Extinction rate of a population with threshold infection, pair reproduction and erosion

Each site of an infinite chain is empty (0) or holds a particle (1). Strings of adjacent sites change as follows:
1 → 0 at rate 1
100 → 110, 001 → 011 and 101 → 111 at rate 0.5 each
110 → 111 and 011 → 111 at rate 0.5 each
10 → 00 and 01 → 00 at rate 0.5 each
Bound the gap α above the empty state: the supremum of the rates at which the mean particle number decays exponentially from every finite start.

Bounds are rounded outwards (lower ones down, upper ones up). Percentages come from the printed bounds.

Let [w] count the occurrences of a pattern w, with * for any site, and let a prime denote the expected rate of change. Empty sites can be eliminated, as in [10] = [1] − [11]. Then
[1]′ = −[1] + [11] − 0.5[1*1] − 0.5[111]
[11]′ = [1] − 3[11] + 0.5[1*11] + 0.5[11*1] − [1111]
[1*1]′ = 2[11] − 4[1*1] − [111] + [1**1] − 0.5[1*11] − 0.5[11*1] + [1111] + 0.5[1**11] − 0.5[1*111] + 0.5[11**1] − 0.5[111*1]
[111]′ = 2[11] + 0.5[1*1] − 6.5[111] + 0.5[1*11] + 0.5[11*1] + [11*11] − [11111]

Lower bounds. These equations need not close. It is enough to find a combination F, at least a multiple of the particle number, with F′ ≤ −γF in every finite configuration; then α ≥ γ.
- F = [1] has F′ = −[1] + [11] − 0.5[1*1] − 0.5[111]. On the configurations 1, 11, 101, 111, 1001, 1011, 1101, 1111, −F′/F is 1.00, 0.50, 1.25, 0.67, 1.00, 0.83, 0.83, 0.75. In general −F′ − 0.5F = 0.5[010] + 0.5[101] + 0.5[111] ≥ 0, so α ≥ 0.5.
- F = 5[1] + 2[11] has F′ = −3[1] − [11] − 2.5[1*1] − 2.5[111] + [1*11] + [11*1] − 2[1111]. On the configurations 1, 11, 101, 111, 1001, 1011, 1101, 1111, −F′/F is 0.60, 0.58, 0.85, 0.84, 0.60, 0.68, 0.68, 0.96. In general −F′ − 0.58F = 0.02[1] + 0.08[010] + 0.5[101] + 4.92[111] + [0101] + [1010] ≥ 0, so α ≥ 0.58.
- F = 12[1] + 3[11] − 2[1*1] − [111] = 10[1] + 2[11] + 2[001] + 3[011] has F′ = −9[1] − 3[11] + 1.5[1*1] + 2.5[111] − 2[1**1] + 2[1*11] + 2[11*1] − 5[1111] − [1**11] + [1*111] − [11**1] − [11*11] + [111*1] + [11111]. On the configurations 1, 11, 101, 111, 1001, 1011, 1101, 1111, −F′/F is 0.75, 0.78, 0.75, 0.74, 0.83, 0.77, 0.77, 0.78. In general −F′ − 0.74F = 0.01[1] + 0.09[01] + 0.02[001] + 0.89[0110] + 2[1001] + 2.11[1111] + [10011] + [11001] + 3[11011] ≥ 0, so α ≥ 0.74.

Upper bounds. Ending the process once its particles span more than 3 sites only speeds the decay. The shapes 1, 11, 101, 111 then have the generator G = [[−3,1,0,0], [3,−5,0,2], [4,0,−5.5,0.5], [0,3,1,−6]]. The vector f = (14, 22, 16, 18) has −Gf = (20, 32, 23, 26) ≤ 1.46f, so α ≤ 1.46. Widths 2, 4, 6, 9, 12 with f optimized give 2.00, 1.14, 0.883, 0.793, 0.7769 (the last in 4 s).

An F with F′ ≥ −γF likewise gives α ≤ γ. Linear programs over the patterns up to each length, verified in integers, give:
length | α ≥ | α ≤ | seconds
1 | 0.500 | 1.50 | 0.2
2 | 0.585 | 1.22 | 0.2
3 | 0.751 | 0.911 | 0.2
4 | 0.7681 | 0.851 | 0.2
5 | 0.7724 | 0.814 | 0.3
6 | 0.7734 | 0.796 | 0.7
8 | 0.7738 | 0.7801 | 12

So 0.7738 ≤ α ≤ 0.7769, a width of 0.40% of the upper bound. Counts of single sites reach 64% of the upper bound.